Diffusion coefficient of an exclusion process whose hops depend on four neighbours

Each site of an infinite chain is empty (0) or holds a particle (1). Strings of adjacent sites change at these rates:
001000 ⇌ 000100: 1 both ways
001001 ⇌ 000101: 1 both ways
001010 ⇌ 000110: 2 both ways
001011 ⇌ 000111: 3 both ways
011000 ⇌ 010100: 2 both ways
011001 ⇌ 010101: 2 both ways
011010 ⇌ 010110: 1 both ways
011011 ⇌ 010111: 3 both ways
101000 ⇌ 100100: 1 both ways
101001 ⇌ 100101: 1 both ways
101010 ⇌ 100110: 2 both ways
101011 ⇌ 100111: 3 both ways
111000 ⇌ 110100: 3 both ways
111001 ⇌ 110101: 3 both ways
111010 ⇌ 110110: 3 both ways
111011 ⇌ 110111: 1 both ways
In equilibrium the sites are independent, and 0, 1 have probabilities 2/3, 1/3. Particles are conserved, so there is no gap: if nothing else is conserved, hydrodynamics predicts that a wave of small wave number k relaxes at the rate Dk². Bound the Green–Kubo coefficient D.

Bounds are rounded outwards (lower ones down, upper ones up). Percentages come from the printed bounds, and the one after “at least” is rounded down.

The density is 1/3, and the particle number's variance per site is χ = 2/9. By the Varadhan–Spohn formula, Dχ is the infimum of ΣPc(d + δG)². The sum is over the forward moves, of probability P, rate c and particle displacement d, and δG is the change in any weighted count G of local patterns. G = 0 gives Dχ ≤ (32/729) + (16/729) + (16/729)(2) + (8/729)(3) + (16/729)(2) + (8/729)(2) + (8/729) + (4/729)(3) + (16/729) + (8/729) + (8/729)(2) + (4/729)(3) + (8/729)(3) + (4/729)(3) + (4/729)(3) + (2/729) = 274/729, so D ≤ 137/81.

Upper bounds. Let N count a pattern, with * for any site. Scaling one count optimally removes b²/A, where b = ΣPc·d·δG and A = ΣPc·δG². For G = N(1*11) − N(11*1), the flux Pc splits by (d, δG) as (1, −1): 832/6561, (1, 0): 1226/6561, (1, 1): 368/6561, (1, 2): 40/6561. The distinct gains from a pattern of up to 5 sites that contains no 0, alone or less its mirror image:
G | b | A | D ≤
N(1*11) | −64/2187 | 248/2187 | 1.658
N(1**11) | −8/6561 | 0.1569 | 1.692
N(1*111) | −8/729 | 0.05406 | 1.682
N(1*11) − N(11*1) | −128/2187 | 1360/6561 | 1.617
N(1**11) − N(11**1) | −16/6561 | 0.1591 | 1.692
N(1*111) − N(111*1) | −16/729 | 0.08508 | 1.666

Lower bounds. Take other reversible rates a, of either sign, on the same moves, such that forward minus backward rates in a window equal h(window less its last site) − h(window less its first). Then ΣPa·δG = 0 for every G, and Cauchy–Schwarz gives Dχ ≥ (ΣPad)²/Σ(Pa²/c).
With each rule padded to 6 sites, take a = 4 for 001000→000100, 5 for 001001→000101, 7 for 001010→000110, 7 for 001011→000111, 7 for 011000→010100, 8 for 011001→010101, 9 for 011010→010110, 9 for 011011→010111, 5 for 101000→100100, 6 for 101001→100101, 8 for 101010→100110, 8 for 101011→100111, 7 for 111000→110100, 8 for 111001→110101, 9 for 111010→110110, 9 for 111011→110111. Then h = 4[**1**] + [**1*1] + 3[**11*] − [**111] − [*1**1] − 2[*1*1*] + [*1*11] + 3[*11**] − [*111*] − [1**1*] + [1*1**] + [11*1*] − [111**], where brackets test a pattern. So Dχ ≥ (38/27)²/(4354/729), and D ≥ 1.492.

Optimizing over all patterns, or all such rates, within a window:
sites | independent choices of a | D ≥ | D ≤ | seconds
2 | – | – | 1.692 | <0.01
3 | – | – | 1.692 | <0.01
4 | – | – | 1.617 | <0.01
5 | – | – | 1.616 | 0.01
6 | 4 | 1.492 | 1.592 | 0.04
7 | – | – | 1.589 | 0.2
8 | 10 | 1.540 | 1.588 | 0.7
10 | 32 | 1.564 | – | 1

So 1.564 ≤ D ≤ 1.588, a width of 1.5% of the upper bound. The uncorrelated estimate G = 0 is too high by at least 6.5%. With the same rates at other densities (a on 8 sites, G on 7):
density | bound from G = 0 | D ≥ | D ≤
1/19 | 1.106 | 1.099 | 1.101
1/7 | 1.290 | 1.254 | 1.260
3/5 | 2.114 | 1.792 | 1.932
9/11 | 1.940 | 1.705 | 1.820